A one-dimensional cluster A₃BC with contact forces

The real line holds three bosons A of mass 2, one particle B of mass 2 and one particle C of mass 5. H = Σpᵢ²/2mᵢ + Σgᵢⱼδ(xᵢ − xⱼ) over ten pairs (ħ = 1), where g(AA) = 1, g(AB) = −2, g(AC) = −1 and g(BC) = −1. Is A₃BC stable, and where is the bottom E of its spectrum?

Decimal bounds, including those on the margin of stability, are rounded outwards (lower ones down, upper ones up). Percentages come from the printed bounds.

A pair of reduced mass μ has the cusp exp(−κ|x|), with κ = −μg: κ(AA) = −1 × 1 = −1, κ(AB) = 2 × 1 = 2, κ(AC) = 1 × 10/7 = 10/7 and κ(BC) = 1 × 10/7 = 10/7. So AB is bound at −½ × 2 × 2 = −2, AC is bound at −½ × 10/7 × 1 = −5/7 and BC is bound at −½ × 10/7 × 1 = −5/7.

Hall–Post: the internal kinetic energy is the sum of the pairs' relative ones with weights (mᵢ + mⱼ)/13, and each weight divides that pair's energy. Dropping the AA repulsion leaves E ≥ −3 × 2/(4/13) − 3 × (5/7)/(7/13) − (5/7)/(7/13) = −2431/98 ≥ −24.8062.

Barta: E is at least the least Hψ/ψ of any positive ψ. The product ψ of the ten cusps cancels every δ, and decays in each gap at the rate a = Σκ of the pairs spanning it. With vᵢ = −∂ᵢ ln ψ/mᵢ, the ten orderings up to reflection have
ordering | a | v | Hψ/ψ = −Σ½mv² | probability, rounded to sum to 1
AAABC | 10/7, 34/7, 72/7, 40/7 | −5/7, −12/7, −19/7, 16/7, 8/7 | −946/49 | 0.0262
AAACB | 10/7, 34/7, 72/7, 52/7 | −5/7, −12/7, −19/7, 4/7, 26/7 | −178/7 | 0.0201
AABAC | 10/7, 34/7, 30/7, 40/7 | −5/7, −12/7, 2/7, −5/7, 8/7 | −358/49 | 0.0629
AABCA | 10/7, 34/7, 30/7, 10/7 | −5/7, −12/7, 2/7, 4/7, 5/7 | −34/7 | 0.2515
AACAB | 10/7, 34/7, 34/7, 52/7 | −5/7, −12/7, 0, −9/7, 26/7 | −926/49 | 0.0426
AACBA | 10/7, 34/7, 34/7, 10/7 | −5/7, −12/7, 0, 12/7, 5/7 | −338/49 | 0.2219
ABAAC | 10/7, 34/7, 30/7, 40/7 | −5/7, −12/7, 2/7, −5/7, 8/7 | −358/49 | 0.0629
ABACA | 10/7, 34/7, 30/7, 10/7 | −5/7, −12/7, 2/7, 4/7, 5/7 | −34/7 | 0.2515
ACAAB | 10/7, 30/7, 34/7, 52/7 | −5/7, −4/7, −2/7, −9/7, 26/7 | −118/7 | 0.0483
BAAAC | 52/7, 34/7, 30/7, 40/7 | −26/7, 9/7, 2/7, −5/7, 8/7 | −946/49 | 0.0121
The least value, in AAACB, proves E ≥ −178/7 ≥ −25.4286. The probabilities go as 1/Πa, and averaging with their unrounded values gives E ≤ −41690/5369 ≤ −7.7649.

The v need not be a gradient. Squaring ∂ᵢ + mᵢvᵢ proves E ≥ −max Σ½mv² whenever the separation speeds of two neighbours, before and after their exchange, add up to at least −2g: −2 for AA, 4 for AB, 2 for AC and 2 for BC. The optimum rounds to this, with v reversed and negated in mirror images.
ordering | v | Σ½mv²
AAABC | −0.18, −1.18, −2.18, 0.97, 1.03 | 9.77035
AAACB | 0, −0.95, −1.95, 0.28, 2.22 | 9.8294
AABAC | −1.05, −2.05, −0.49, 0.36, 1.28 | 9.7707
AABCA | −1.13, −2.13, −0.06, 0.64, 1.72 | 9.7998
AACAB | −0.44, −1.44, −0.17, −0.4, 2.7 | 9.78945
AACBA | −0.88, −1.88, −0.17, 1.13, 2.03 | 9.77885
ABAAC | −1.86, −1.59, 0.85, −0.15, 1.1 | 9.7577
ABACA | −2.01, −1.53, 0.4, 0.69, 1.44 | 9.80485
ACAAB | −0.98, −0.5, 0.23, −0.77, 2.75 | 9.7937
BAAAC | −2.51, 1.22, 0.22, −0.78, 0.74 | 9.8143
In AACBA, for instance, AA has 2 × (−1) = −2, AC has 1.71 + 0.29 = 2 with ACABA, CB has 1.3 + 0.7 = 2 with AABCA and BA has 0.9 + 3.1 = 4 with AACAB. Hence E ≥ −9.8294.

For an upper bound, let the rate in a gap depend freely on the two groups that it separates: a = 2.5 for A–A₂BC, 6.1 for B–A₃C, 5.8 for C–A₃B, 5.6 for A₂–ABC, 5.5 for AB–A₂C, 5.4 for AC–A₂B and 9.1 for BC–A₃.
ordering | probability, rounded to sum to 1 | v | Σ½mv² | contacts Σga
AAABC | 0.0476 | −1.25, −1.55, −1.75, 1.65, 1.16 | 13.11 | 2.5 + 5.6 − 18.2 − 5.8 = −15.9
AAACB | 0.0453 | −1.25, −1.55, −1.75, 0.6, 3.05 | 17.23 | 2.5 + 5.6 − 9.1 − 6.1 = −7.1
AABAC | 0.0803 | −1.25, −1.55, 0.1, −0.2, 1.16 | 7.379 | 2.5 − 11.2 − 10.8 − 5.8 = −25.3
AABCA | 0.1863 | −1.25, −1.55, 0.1, 0.58, 1.25 | 6.379 | 2.5 − 11.2 − 5.4 − 2.5 = −16.6
AACAB | 0.0750 | −1.25, −1.55, 0.02, −0.3, 3.05 | 13.36 | 2.5 − 5.6 − 5.5 − 12.2 = −20.8
AACBA | 0.1829 | −1.25, −1.55, 0.02, 1.5, 1.25 | 7.779 | 2.5 − 5.6 − 5.5 − 5 = −13.6
ABAAC | 0.0817 | −1.25, −1.5, 0.05, −0.2, 1.16 | 7.219 | −5 − 11 + 5.4 − 5.8 = −16.4
ABACA | 0.1897 | −1.25, −1.5, 0.05, 0.58, 1.25 | 6.219 | −5 − 11 − 5.4 − 2.5 = −23.9
ACAAB | 0.0777 | −1.25, −0.58, −0.05, −0.3, 3.05 | 11.80 | −2.5 − 5.4 + 5.5 − 12.2 = −14.6
BAAAC | 0.0335 | −3.05, 0.3, 0.05, −0.2, 1.16 | 12.80 | −12.2 + 5.5 + 5.4 − 5.8 = −7.1
The unrounded entries give E ≤ −8.7700, and sums of 3, 8 and 24 such functions, with identical particles told apart and then symmetrized, give −8.9876, −9.0475 and −9.0772 (3.4 s).

Against E ≤ −9.0772, relative gaps are 173% for Hall–Post, 180% for Barta and 7.9% for the unrounded v, whose bound is −9.7915 (30 ms). Dropping the AA repulsion lowers that to −13.392. Uncertified, the optimum's multipliers (and the trial state) give probability 0.132 (0.174) to ABACA, 0.151 (0.171) to AACBA and 0.144 (0.170) to AABCA, the trial state's three likeliest orderings, while ⟨δ⟩ is 0.75 (1.02) for AA, 2.24 (2.11) for AB, 1.89 (1.98) for AC and 2.71 (2.61) for BC.

The same bound on the fragments gives thresholds of at least −7.5313 for A + A₂BC, at least −4.8441 for C + A₃B, at least −4.5001 for A₂ + ABC, at least −4.3180 for AC + A₂B, at least −3.1195 for AB + A₂C, at least −1.3557 for B + A₃C and −5/7 for BC + A₃. So A₃BC is stable, by at least 1.5459, or about 17% of |E|.